An electron in a layer with image forces, an electric field and a Robin wall: Temple and Lehmann bounds

In effective atomic units, H = −½ d²/dz² + 0.25/z + 2z acts in the 1D continuum region 0 < z < 2, with ψ = 0 at z = 0 and ∂ψ/∂z = −0.25ψ at z = 2. The 1/z term is the repulsion from an image charge. The electric force is 2, towards the left wall. Enclose E, the lowest level.

Bounds, including intermediate ones, are rounded outwards (lower ones down, upper ones up). Gaps and percentages come from the printed numbers.

If E < ρ ≤ E₂, the second level, then (H − E)(H − ρ) ≥ 0. That gives Temple's E ≥ ⟨H⟩ − variance/(ρ − ⟨H⟩) whenever ⟨H⟩ < ρ. Since 0.25/z + 2z ≥ 1.41, and the second level without it is at least 2.899, E₂ ≥ 4.309. Rounding down, take ρ = 4.3.

Put z = 2x and write ψ = f(x). On 0 < x < 1,
  Hf = [−x f″ + (1 + 32x²)f]/(8x).
The measure is dx, and f needs f(0) = 0 and f′(1) = −½f(1). The first three basis functions are
  f₁ = 5x − 3x²,  Hf₁ = 11/8 − (3/8)x + 20x² − 12x³
  f₂ = 7x² − 5x³,  Hf₂ = −7/4 + (37/8)x − (5/8)x² + 28x³ − 20x⁴
  f₃ = 9x³ − 7x⁴,  Hf₃ = −(27/4)x + (93/8)x² − (7/8)x³ + 36x⁴ − 28x⁵
i, j | ⟨fᵢ, fⱼ⟩ | ⟨fᵢ, Hfⱼ⟩ | ⟨Hfᵢ, Hfⱼ⟩
1, 1 | 79/30 | 279/32 | 202451/6720
1, 2 | 41/20 | 1195/168 | 702089/26880
2, 2 | 179/105 | 613/96 | 1052761/40320
1, 3 | 5/3 | 6723/1120 | 26223/1120
2, 3 | 81/56 | 4093/720 | 1977961/80640
3, 3 | 319/252 | 1689/320 | 1358341/55440

Alone, f₁ has ⟨H⟩ = 4185/1264 ≈ 3.311 and variance 0.4783. Subtracting 0.4783/0.989 ≈ 0.484 gives E ≥ 2.827.
The 2×2 secular equation 129472ε² − 1135568ε + 2292569 = 0 has roots 3.1507 and 5.6201 (rounded up), so E ≤ 3.1507. Lehmann's vector, which maximizes the Temple bound, is near
  f = 3f₁ − f₂ = 15x − 16x² + 5x³,
  Hf = 47/8 − (23/4)x + (485/8)x² − 64x³ + 20x⁴,
with ⟨H⟩ = 70855/22016 ≈ 3.2183 and variance 0.3661. Subtracting 0.3661/1.082 ≈ 0.3384 gives E ≥ 2.879.
The 3×3 secular equation ε³ − 19.94482ε² + 115.5573ε − 197.0826 ≈ 0 has roots 3.1361, 5.6134 and 11.196 (rounded up), so E ≤ 3.1361. Lehmann's vector is near
  f = 5f₁ + 2f₂ − 4f₃ = 25x − x² − 46x³ + 28x⁴,
  Hf = 27/8 + (275/8)x + (209/4)x² − ½x³ − 184x⁴ + 112x⁵,
with ⟨H⟩ ≈ 3.1558 and variance 0.08770. Subtracting 0.08770/1.144 ≈ 0.0767 gives E ≥ 3.0791.

More polynomials close the gap, which is given relative to Δ = E₂ − E ≈ 2.39:
functions | Ritz upper | Temple with Ritz's vector | Lehmann lower | gap/Δ | seconds
1 | 3.32 | 2.82 | 2.82 | 0.21 | 0.002
2 | 3.16 | 2.69 | 2.88 | 0.12 | 0.002
3 | 3.137 | 3.009 | 3.079 | 0.024 | 0.003
4 | 3.1311 | 3.1288 | 3.1291 | 8.4e-4 | 0.004
6 | 3.130985 | 3.130838 | 3.130910 | 3.1e-5 | 0.007
8 | 3.13098294 | 3.13098244 | 3.13098273 | 8.8e-8 | 0.01

The lower bound that each floor gives, with three functions (the last is min Hψ/ψ for a polynomial with one node):
floor | ρ | Lehmann
potential's minimum | 4.309 | 3.0799
local energy | 5.51 | 3.1305
At ρ = 4.3, raising the lower bound from 3.079 to 3.13098273 closes 90% of the 3-function gap.

The lowest level of H + gz is concave in g, with slope ⟨z⟩. Local-energy bounds put it above 3.141882 at g = 0.01, above 3.120067 at g = −0.01 and below 3.130983 at g = 0. The two chords give 1.0899 ≤ ⟨z⟩ ≤ 1.0916.